Electron capture from hydrogen (n = 3) into N⁶⁺ (n = 14)

An electron in ℝ³ has H = −½Δ − 7/r_A − 1/r_B in atomic units, with A and B fixed R apart. In ξ = (r_A+r_B)/R and η = (r_B−r_A)/R, the level 15tπ of NH⁷⁺ has axial angular momentum m = 1, no node in ξ and 13 nodes in η, and 16uπ has one more in η (the names are those of the united atom). How close do their energies E come for 70 ≤ R ≤ 100?

Bounds are rounded outwards (lower ones down, upper ones up). Percentages and the tables' bounds on the gap come from the printed numbers.

A's n = 14 parabolic state with n₁ = 0, n₂ = 12 has E ≈ −1/8 − 1/R − 36/R² − 1338/R³, and B's n = 3 state with n₂ = 1 has E ≈ −1/18 − 7/R − 63/(2R²) + 63/R³. To order 1/R these uncertified curves meet at 6/(5/72) = 86.4, and with all their terms at 82.7. Their combinations have 12 + 1 = 13 or 14 nodes in η.

With E = −2p²/R², 2r_Ar_B(H−E) is the sum of X = −∂(ξ²−1)∂ + 1/(ξ²−1) + p²(ξ²−1) − 8Rξ on ξ > 1 and Y = −∂(1−η²)∂ + 1/(1−η²) + p²(1−η²) − 6Rη on |η| < 1. Both levels use X's lowest eigenvalue α, with Y's 14th or 15th β. Those never coincide, so 15tπ and 16uπ can't cross. As α + β grows with p and vanishes at a level, the level is above a trial energy exactly when α + β > 0 there. On Laguerre and Legendre series, X and Y are diagonal plus a sum of squares. Dropping the squares beyond a cut gives exact floors under α and β, and zeroing the coefficients beyond it gives ceilings.
At R = 81.5 and p = 22.15, 15tπ has α ≤ −596.2 and β ≤ 594.3, so α + β ≤ −1.9, and 16uπ has α ≥ −596.3 and β ≥ 597.7, so α + β ≥ 1.4. In Y, 490.6(1−η²) − 489.0η crests at η = −0.50 with the value 612.5, 18.3 above 15tπ's β ≈ 594.2, so the electron has to tunnel from B to A.

At 81.5, cuts at N Laguerre and L Legendre terms give:
N | L | 15tπ | 16uπ | apart by at least | time
3 | 26 | [−0.245, −0.146] | [−0.225, −0.135] | overlap | 20 ms
3 | 29 | [−0.212, −0.147] | [−0.189, −0.142] | overlap | 20 ms
3 | 32 | [−0.1523, −0.1479] | [−0.1501, −0.1460] | overlap | 20 ms
4 | 35 | [−0.14883, −0.14846] | [−0.14708, −0.14687] | 0.00138 | 20 ms
4 | 38 | [−0.14855, −0.14852] | [−0.14695, −0.14692] | 0.00157 | 20 ms
5 | 41 | [−0.14854, −0.14853] | [−0.14693, −0.14692] | 0.0016 | 20 ms

From 70 to 100 the two trade places. The last column has each one's probability (uncertified) of being on B's side of the crest in Y's potential.
R | 15tπ | 16uπ | gap ≤ | on B
70 | [−0.1644, −0.1643] | [−0.1548, −0.1547] | 0.0097 | 0.80, 0.21
75 | [−0.1568, −0.1567] | [−0.1515, −0.1514] | 0.0054 | 0.81, 0.20
80 | [−0.1501, −0.1500] | [−0.1482, −0.1481] | 0.0020 | 0.57, 0.41
81.5 | [−0.148531, −0.148530] | [−0.146924, −0.146923] | 0.00161 | 0.30, 0.68
83 | [−0.1474, −0.1473] | [−0.1455, −0.1454] | 0.0020 | 0.10, 0.88
87 | [−0.1453, −0.1452] | [−0.1411, −0.1410] | 0.0043 | 0.01, 0.97
100 | [−0.141, −0.140] | [−0.130, −0.129] | 0.012 | <0.01, >0.99

A table says nothing between its rows, but the product RE falls as R grows, by the virial theorem. So on a stretch [x, y] the gap is at least (y × 16uπ's floor at y − x × 15tπ's ceiling at x)/y. For instance,
on [92.6, 100], (92.6×0.143 − 100×0.13)/100 ≥ 0.00241;
on [88.3, 92.6], (88.3×0.1447 − 92.6×0.1356)/92.6 ≥ 0.00238;
on [85.7, 88.3], (85.7×0.1458 − 88.3×0.1398)/88.3 ≥ 0.00170;
on [81.9, 82.47], (81.9×0.14818 − 82.47×0.14599)/82.47 ≥ 0.00116;
on [81.39, 81.9], (81.39×0.14862 − 81.9×0.14656)/81.9 ≥ 0.00113;
on [80.86, 81.39], (80.86×0.14914 − 81.39×0.14703)/81.39 ≥ 0.00113;
on [70.2, 75.3], (70.2×0.164 − 75.3×0.1513)/75.3 ≥ 0.00159;
on [70, 70.2], (70×0.1643 − 70.2×0.1547)/70.2 ≥ 0.00913.
15 stretches prove a gap of at least 0.00100, 32 stretches (1.1 s) prove 0.00150, and 60 stretches (2.2 s) prove 0.00158. So the least gap is in [0.00158, 0.00161], which fixes it to 1.9%; its top end is 2.9% of hydrogen's n = 3 binding energy.

The slopes of the two series differ by 6/R² − 9/R³ − 4203/R⁴ = 0.000791 at R = 81.5. With that, Landau–Zener theory (no bound) gives even odds of capture in one passage at the radial speed π(0.00161)²/(2 ln 2 × 0.000791) = 0.0074.